Freezing one spin at a time: a lower bound for a 12-site piece of the triangular lattice in the Hubbard model

The sites, with one orbital each, lie on a triangular grid:

       1
         2
   3   4   5   6
 7   8       9  10
      11  12

The 17 nearest-neighbour bonds are 1–2, 3–4–5–6, 7–8, 9–10, 11–12, 2–4, 2–5, 3–7, 3–8, 4–8, 5–9, 6–9, 6–10, 8–11 and 9–12. The Hamiltonian is H = −t Σ hᵢⱼ + U Σ nᵢ↑nᵢ↓, where hᵢⱼ = Σσ (c†ᵢσ cⱼσ + h.c.) hops along a bond. Here t = −1 and U = 6, so energies are in units of |t|.

We bound E₀, the lowest energy of this finite lattice model with 12 electrons, from below using only 12×12 matrices.

Bounds are rounded outwards (lower ones down, upper ones up), unless marked “about”. Gaps and percentages come from the printed numbers.

The one-electron levels are −2.204, −1.842, −1.594, −1.257, −1, −0.479, −0.236, 0.245, 1, 1.658, 2.513 and 3.197, so 12 free electrons close a shell below a gap of 0.243. Minimizing the one-body part and the interaction separately gives about −16.75. From above, the best determinant found, which breaks spin symmetry with |n↑ − n↓| up to 0.94, gives −4.507 and a Lanczos vector of spin 0 over 853,776 determinants gives E₀ ≤ −5.778, a correlation energy of 1.271.

Every multiplet has a state with six electrons of each spin. Write H = H↑ + H↓, where H↑ has the up spins' one-body terms and half of the interaction. The down electrons don't move in H↑ (a Falicov–Kimball model), so its minimum is found by freezing them on six sites, raising those by 3, and filling the lowest six levels. H↓ has the same minimum. There are 924 patterns, in 472 symmetry classes, and all were bounded in interval arithmetic in 0.02 s. These are the lowest eight and the highest two. A bond is cut if just one of its ends holds a frozen electron.

frozen on | equivalent patterns | bonds cut | moving electrons there | energy ≥
{1, 4, 5, 7, 10, 11} | 2 | 13 | 0.85 | −3.7445
{1, 4, 6, 7, 11, 12} | 2 | 12 | 0.85 | −3.6749
{1, 4, 7, 9, 10, 11} | 2 | 13 | 0.82 | −3.6603
{1, 4, 6, 7, 9, 11} | 2 | 14 | 0.78 | −3.6520
{2, 4, 6, 7, 11, 12} | 2 | 12 | 0.82 | −3.5559
{2, 4, 6, 7, 9, 11} | 2 | 14 | 0.76 | −3.5390
{1, 4, 5, 7, 9, 11} | 2 | 13 | 0.79 | −3.5360
{2, 4, 7, 9, 10, 11} | 2 | 13 | 0.79 | −3.5349
{3, 4, 5, 6, 7, 10} | 1 | 8 | 1.34 | −1.9485
{1, 2, 3, 4, 5, 6} | 1 | 6 | 1.12 | −1.9134

With {1, 4, 5, 7, 10, 11} frozen, the filled levels are −1.544, −1.128, −0.866, −0.601, −0.070 and 0.464, and the next is 2.417. Before rounding, the filled levels add up to the table's first energy, so E₀ ≥ 2×(−3.7445) = −7.4890. That closes 84% of the distance from −16.75 to the upper bound and leaves 135% of the correlation energy.

Nothing yet makes the frozen and the moving electrons share one density, as the two spins do at Sᶻ = 0 in any multiplet. Adding Σ wᵢ(nᵢ↑ − nᵢ↓) to H↑ and subtracting it from H↓ leaves H unchanged, and keeps the halves mirror images. A moving electron now pays wᵢ and a frozen one −wᵢ. The table gives mean densities per spin and site for the pattern above, each rounded on its own, and tuned values of w, with w₁ = 0.

equivalent sites | frozen | moving | trial state | w
1 | 1 | 0.07 | 0.50 | 0
2 | 0 | 0.87 | 0.50 | 0.05
3, 6 | 0 | 0.86 | 0.50 | 0.33
4, 5 | 1 | 0.19 | 0.51 | 0.28
7, 10 | 1 | 0.14 | 0.51 | 0.27
8, 9 | 0 | 0.83 | 0.49 | 0.29
11, 12 | 1/2 | 0.52 | 0.49 | −0.01

lowest patterns now | bonds cut | filled levels' sum ≥ | Σw over the pattern | energy ≥
{2, 4, 6, 7, 9, 11} | 14 | −2.3823 | 1.21 | −3.5923
{1, 4, 6, 7, 9, 11} | 14 | −2.4294 | 1.16 | −3.5894
{1, 3, 4, 6, 8, 9} | 11 | −2.0631 | 1.52 | −3.5831
{1, 4, 6, 7, 8, 9} | 12 | −2.1221 | 1.46 | −3.5821
{3, 5, 6, 7, 8, 9} | 8 | −1.7910 | 1.79 | −3.5810
{3, 5, 7, 8, 9, 10} | 9 | −1.8499 | 1.73 | −3.5799

So E₀ ≥ 2×(−3.5923) = −7.1846, and the gap shrinks by 18%, to 111% of the correlation energy. For other U and electron numbers N the same steps give:

U | N | a lowest pattern at w = 0 | bonds cut | E₀ ≥ | with tuned w | E₀ ≤ (determinant)
−4 | 12 | {2, 3, 6, 8, 9, 11} | 13 | −33.526 | −33.072 | −30.875
0.5 | 12 | {1, 4, 7, 10, 11, 12} | 11 | −15.530 | −15.310 | −15.199
2 | 12 | {1, 4, 5, 7, 10, 11} | 13 | −12.443 | −11.898 | −10.747
4 | 12 | {1, 4, 5, 7, 10, 11} | 13 | −9.526 | −9.051 | −6.454
8 | 12 | {1, 4, 5, 7, 10, 11} | 13 | −6.060 | −5.906 | −3.435
16 | 12 | {1, 4, 6, 7, 9, 11} | 14 | −3.366 | −3.333 | −1.742
6 | 6 | {1, 3, 7} | 4 | −10.526 | −9.865 | −8.468
6 | 8 | {1, 7, 10, 11} | 7 | −12.007 | −11.074 | −8.719
6 | 10 | {1, 7, 10, 11, 12} | 7 | −11.372 | −10.292 | −7.233
6 | 14 | {2, 3, 6, 8, 9, 11, 12} | 11 | 0.927 | 1.247 | 4.067
6 | 16 | {2, 3, 4, 5, 8, 9, 11, 12} | 6 | 10.675 | 11.327 | 14.189
6 | 18 | {2, 3, 4, 5, 6, 7, 8, 9, 10} | 3 | 22.164 | 23.498 | 25.385